A Delsarte–Yudin test of orthogonal simplices with 7 and 7 vertices as a ground state of 1/(r² + 1)² on S¹¹

N = 14 classical particles lie on the unit sphere in ℝ¹², and r is the chord between two. The energy E sums 1/(r² + 1)² over all 91 pairs, and E₀ is its minimum. The candidate is the vertices of regular simplices of 7 and 7 points, centred at 0 in mutually orthogonal subspaces.

Bounds are rounded outwards (lower ones down, upper ones up). Unlike other decimals, differences from a bound (also as percentages) use its printed value.

The simplices contain 42 pairs with inner product −1/6, and the other 49 pairs are orthogonal.

With t = x·y = 1 − r²/2, a pair has f(t) = 1/(3 − 2t)². The zonal polynomials of S¹¹ are P₁ = t, P₂ = (12t² − 1)/11, P₃ = (14t³ − 3t)/11, … Decimals are calculated from unrounded values, and then rounded.
t | partners n | f | P₂ | P₃
−1/6 | 6 | 9/100 | −2/33 | 47/1188
0 | 7 | 1/9 | −1/11 | 0
So E/N = ½ Σ n f = 593/900. The candidate's structure factors S_k = 1 + Σ n P_k are S₁ = 0, S₂ = 0, S₃ = 245/198, so it's a 2-design. Any configuration's S_k are sums of squares, and for h = Σ c_k P_k,
2E/N = 14c₀ − h(1) + Σ n (f − h) + Σ_(k≥1) c_k S_k.
A bound needs h ≤ f and c₁, c₂, … ≥ 0.

Interpolating f at its own −1/6, −1/6, 0, 0 gives Newton coefficients 9/100, 27/250, 14/125, 38/375, and h = 416/3375 + (4013/23625) P₁ + (451/3375) P₂ + (209/2625) P₃. It proves E₀/N ≥ 0.60962, and misses the candidate by (c₃S₃)/2 ≈ 0.0493.

In an ideal 2-design, the 13 partners would have Σt = −1, Σt² = 1/6. Radau quadrature puts them at −1 and the root of 72t + 5, with weights 0.1, 12.9. The divided differences of f at −1, −5/72, −5/72 are
order 0: 1/25, 1296/12769, 1296/12769
order 1: 21096/319225, 0.1293398
order 2: 0.06797525
Newton's products expand as
t + 1 = 1 + P₁
(t + 1)(t + 5/72) = 11/72 + (77/72) P₁ + (11/12) P₂
So h = 0.1164702 + 0.1387808 P₁ + 0.06231064 P₂. The slack f − h = (5184/36072425)(t + 1)(t + 5/72)²(992 − 473t)/(3/2 − t)² is nonnegative on [−1, 1). Hence E₀/N ≥ (14c₀ − h(1))/2 ≈ (14 × 0.1164702 − 0.3175616)/2, and
0.65651 ≤ E₀/N ≤ 0.65889.

These bounds differ by 0.00238, which is 1.5% of the 0.160 saved over random positions. Of the slack, 55.0% comes from t = −1/6 and 45.0% from t = 0. The best of 100 numerical descents has the candidate's energy, to 0.01% of the gap, so its optimality is left open here.

Lower degrees give 0.6534 (degree 1, contacts at −0.077).